Closed-form bounds for nonacene in the Hubbard model

The molecule is C₃₈H₂₂, with the SMILES c1ccc2cc3cc4cc5cc6cc7cc8cc9ccccc9cc8cc7cc6cc5cc4cc3cc2c1. Its 38 carbons, numbered in that order, have one π orbital each, and the 46 bonds are 1–2–…–38, 1–38, 4–37, 6–35, 8–33, 10–31, 12–29, 14–27, 16–25 and 18–23. The Hamiltonian is H = −t Σ hᵢⱼ + U Σ nᵢ↑nᵢ↓, where hᵢⱼ = Σσ (c†ᵢσ cⱼσ + h.c.) hops along a bond. Here t = 1 and U = 12, so energies are in units of t.

We bracket E₀, the lowest energy of this finite lattice model with 38 π electrons, from the bond graph and its spectrum. Working figures are rounded, while bounds come from interval arithmetic.

Bounds are rounded outwards (lower ones down, upper ones up), and working figures to the nearest. Gaps and percentages come from the printed bounds.

The graph is bipartite, with the 19 atoms 1, 3, 5, 7, 9, 11, 13, 15, 17, 19, 21, 23, 25, 27, 29, 31, 33, 35 and 37 on one sublattice and 19 on the other, so by Lieb's theorem the ground state has spin 0. Its adjacency matrix A has no zero eigenvalues, and the eigenvalues are ±x, with x = 2.53767, 2.46673, 2.35083, 2.19353, 2, 1.77748, 1.53767, 1.53655, 1.46673, 1.35083, 1.29496, 1.19353, 1.08982, 1 (twice), 0.77748, 0.53655, 0.29496 and 0.08982. Dropping the repulsion gives E₀ ≥ −2Σx ≥ −52.991.

At half filling the repulsion equals 6Σ(nᵢ − 1)². Give each atom all of its repulsion and half of each hop. Its d neighbours act as one orbital with hopping √d/2, so that star's lowest energy is 3 − √(9 + d). With 22 of degree 2 and 16 of degree 3, E₀ ≥ −22×0.3167 − 16×0.4642 = −14.3946.

Langer and Mattis's bound splits H − 114 by spin, into two copies of Tσ + 3Σsᵢ(nᵢσ − ½), where Tσ is one spin's hopping and sᵢ = 2nᵢ,−σ − 1 = ±1 is conserved. With s the diagonal matrix of those signs, each is at least −½tr√(A² + 9 − 3(As + sA)). Changing sign on one sublattice reverses only the last term, so by concavity it can be dropped:
E₀ ≥ 114 − tr√(A² + 9) ≈ 114 − 2(3.9293 + 3.8839 + 3.8114 + 3.7164 + 3.6056 + 3.4870 + 3.3711 + 3.3706 + 3.3394 + 3.2901 + 3.2676 + 3.2287 + 3.1918 + 2×3.1623 + 3.0991 + 3.0476 + 3.0145 + 3.0013) = −13.9600, and the certified bound is E₀ ≥ −13.960.

Counting closed walks avoids the eigenvalues. From tr A² = 92, Jensen's inequality gives E₀ ≥ 114 − 38√(46/19 + 9) ≥ −14.422. The graph has 46 bonds, 70 two-bond paths, 102 three-bond paths, 16 three-armed stars and nine 6-cycles, so tr A⁴ = 2×46 + 4×70 = 372 and tr A⁶ = 2×46 + 12×70 + 6×102 + 12×16 + 12×9 = 1844. The Gauss rule with these moments of y = x² has nodes at the roots of 709y² − 4481y + 3908, 1.0449 and 5.2753, with weights 25.6384 and 12.3616. It can only overestimate √(y + 9), whose fourth derivative is negative, so E₀ ≥ −13.963, which recovers 99% of the 0.462 that Jensen lost.

For upper bounds, let the two spins fill the negative levels of −A with opposite staggered potentials ±Δ. At Δ = 5.8, with ω = √(x² + Δ²), each eigenvalue ±x contributes −x²/ω to the hopping energy and Δ/ω to the total staggered moment.

x | eigenvalues | ω | x²/ω | Δ/ω
2.53767 | 2 | 6.3309 | 1.0172 | 0.9161
2.46673 | 2 | 6.3028 | 0.9654 | 0.9202
2.35083 | 2 | 6.2583 | 0.8831 | 0.9268
2.19353 | 2 | 6.2009 | 0.7759 | 0.9353
2.00000 | 2 | 6.1351 | 0.6520 | 0.9454
1.77748 | 2 | 6.0663 | 0.5208 | 0.9561
1.53767 | 2 | 6.0004 | 0.3940 | 0.9666
1.53655 | 2 | 6.0001 | 0.3935 | 0.9667
1.46673 | 2 | 5.9826 | 0.3596 | 0.9695
1.35083 | 2 | 5.9552 | 0.3064 | 0.9739
1.29496 | 2 | 5.9428 | 0.2822 | 0.9760
1.19353 | 2 | 5.9215 | 0.2406 | 0.9795
1.08982 | 2 | 5.9015 | 0.2013 | 0.9828
1.00000 | 4 | 5.8856 | 0.1699 | 0.9855
0.77748 | 2 | 5.8519 | 0.1033 | 0.9911
0.53655 | 2 | 5.8248 | 0.0494 | 0.9957
0.29496 | 2 | 5.8075 | 0.0150 | 0.9987
0.08982 | 2 | 5.8007 | 0.0014 | 0.9999

The hopping energy is −15.0018, and the moment per atom is m = 0.96691. Each atom's double occupancy is (1 − mᵢ²)/4, and uneven moments only lower the total, so this spin-density wave's repulsion is at most 114(1 − m²) ≈ 7.4197, and E₀ ≤ −7.582. A self-consistent unrestricted determinant reaches −7.587.

A product of singlets puts the six-electron ground state on the hexagons {1, 2, 3, 4, 37, 38}, {6, 7, 8, 33, 34, 35}, {10, 11, 12, 29, 30, 31}, {14, 15, 16, 25, 26, 27} and {18, 19, 20, 21, 22, 23} (at most −1.3998 each), and leaves one electron on each of atoms 5, 9, 13, 17, 24, 28, 32 and 36. The other 16 bonds average to zero, so E₀ ≤ −6.998.

With the unrestricted determinant, −13.960 ≤ E₀ ≤ −7.587, a gap of 84% of that state's binding energy from separate atoms. Redoing the closed-form constructions at other U, with Δ retuned (to 0, the free determinant, for U ≤ 1), gives:

U | E₀ ≥ | ≤ spin-density wave | ≤ product of singlets | gap to the best of these
0.5 | −48.624 | −48.240 | −36.375 | 0.80%
1 | −44.834 | −43.490 | −33.005 | 3.1%
2 | −38.502 | −34.138 | −27.046 | 13%
4 | −29.406 | −21.010 | −18.343 | 40%
8 | −19.212 | −11.221 | −10.240 | 71%
16 | −10.867 | −5.713 | −5.301 | 90%